Boundary terms in a cluster bound for the depleted Kondo model on the dimerized chain at n = 1

Spin-½ electrons move on an infinite one-dimensional lattice with sites A and B in each cell. Each site i of kind A also has a localized spin ½, labelled i′. Each cell's bonds, with the far end's cell offset in brackets, are of two types:
  α (strong): A–B, with t = 1
  β (weak): B–A(1), with t = 0.7
Each site has two bonds.

  H = −Σ_bonds t T_ij + Σ_sites J_K S_i·S_i′,

with T_ij = Σ_σ (c†_iσ c_jσ + h.c.) and S_i the spin at i. Here J_K = 1.5 on A; J_K = 0 on B. There is n = 1 electron per site, and e is the ground-state energy per site.

Take the cluster A0 B0 A1 B1, with sites numbered 1 to 4 in that order. Sites are named by position, so B1 is site B of cell 1. Which equalities between the means of equivalent operators raise its lower bound on e most, starting from equal weights?

Bounds are rounded outwards (lower ones down, upper ones up). Gaps and percentages come from the printed numbers.

Averaging a ground state over the lattice's symmetries keeps its energy and gives equivalent terms equal means. So if a cluster operator h has the same total coefficient, for each type of term, as one cell of H, then 2e = ⟨h⟩, which is at least the lowest level λ of h over all sectors of particle number and Sᶻ. Particle–hole symmetry makes a chemical potential unnecessary. A cluster's means refer to the lowest state of h, or to a mixture if there are several. The cluster has the bonds α 12 34, β 23. Equal weights give
  h = −0.5(T_12 + T_34) − 0.7 T_23 + 0.75(S_1·S_1′ + S_3·S_3′),
and e ≥ −1.3154. The largest sector has 104 states. Some of the means that should agree are (uncertified)
  S_1·S_1′ −0.417, S_3·S_3′ −0.148;
  T_12 1.266, T_34 1.386.

Upper bounds come from trial states. Uncorrelated sites, filled at random so as to minimize just the on-site terms, have energy −0.5625. A Fermi sea among frozen local spins (a net spin of 0.25 per site) gives e ≤ −1.1468. Matrix-product states of bond dimension 16 and 40 give e ≤ −1.2096 and −1.2100, the last with Sᶻ = 1/2 per cell. A gap is the distance from a lower bound to −1.2100, relative to the energy −0.5625 + 1.2100 = 0.6475 gained over the uncorrelated sites.

If operators F and G are equivalent in the lattice, a multiple of F − G may be added to h, and the best one forces ⟨F⟩ = ⟨G⟩. We write q_i = n_i − 1. For the five types of operator whose means disagree most, among simple ones on up to three orbitals, imposing just the most violated relation gives
  S_3·S_3′ − S_1·S_1′, with mean 0.269: e ≥ −1.2972;
  q_4² S_3·S_3′ − q_2² S_1·S_1′, with mean 0.159: e ≥ −1.2945;
  q_3² − q_1², with mean 0.155: e ≥ −1.3061;
  T_34 − T_12, with mean 0.120: e ≥ −1.3134;
  q_2² − q_4², with mean 0.100: e ≥ −1.3112.
Each step below makes such trials and keeps the best, reoptimizing all coefficients. An arrow is a translation, and ~ another symmetry.
step | F | G | their sites | ⟨F⟩, ⟨G⟩ before | both after | lower bound | its rise as a share of the starting gap
1 | q_4² S_3·S_3′ | q_2² S_1·S_1′ | B1 A1 → B0 A0 | 0.010, −0.149 | −0.150 | −1.2945 | 20%
2 | S_3·S_3′ | S_1·S_1′ | A1 → A0 | −0.142, −0.336 | −0.226 | −1.2876 | 6.5%
3 | T_12 | T_34 | A0 B0 → A1 B1 | 1.534, 1.404 | 1.533 | −1.2803 | 6.9%

At step 3 the largest mismatch, 0.143 between Y_12 and Y_34 (with Y_ij = Σ_σ (c†_iσ c_jσ + h.c.)(n_i,−σ − n_j,−σ)²), would have gained 0.0036, against 0.0073 for the one kept. Step 1 brings in operators that h did not contain. Rounded to three decimals, which removes step 1, the final certificate adds to h
  0.75(S_3·S_3′ − S_1·S_1′) + 0.5(T_12 − T_34).
With 0, 1, 2, … electrons the lowest levels are about 0.00, −1.91, −2.561, −2.561, −2.561, −2.561, −2.561, −1.91, 0.00. The proved minimum gives e ≥ −2.5606/2 = −1.2803.

Optimizing the weights of H's terms imposes 2 relations and gives −1.2803. Whole families (on any orbitals, primed or not), with P_ij = c†_i↑ c†_i↓ c_j↓ c_j↑ + h.c., add next to nothing to that. The trials were of q_i², q_i q_j, S_i·S_j, P_ij, Y_ij, q_i² q_j² and q_k² S_i·S_j, alone and in combination.

The gap 0.0703 of the best bound splits among the terms of H by the difference of their uncertified means:
term | coefficient per site | mean in the bound | in the best trial state | part of the gap
S_i·S_i′ on A | 0.75 | −0.1840 | −0.2504 | −0.050
T_ij on α bonds | −0.5 | 1.5332 | 1.4964 | 0.018
T_ij on β bonds | −0.35 | 1.0733 | 0.7829 | 0.102

Result: −1.2803 ≤ e ≤ −1.2100, a gap of 11%. The lower bound comes from step 3, as worked above. The best mean-field energy found, −1.1468, is too high by 0.0632 to 0.1335.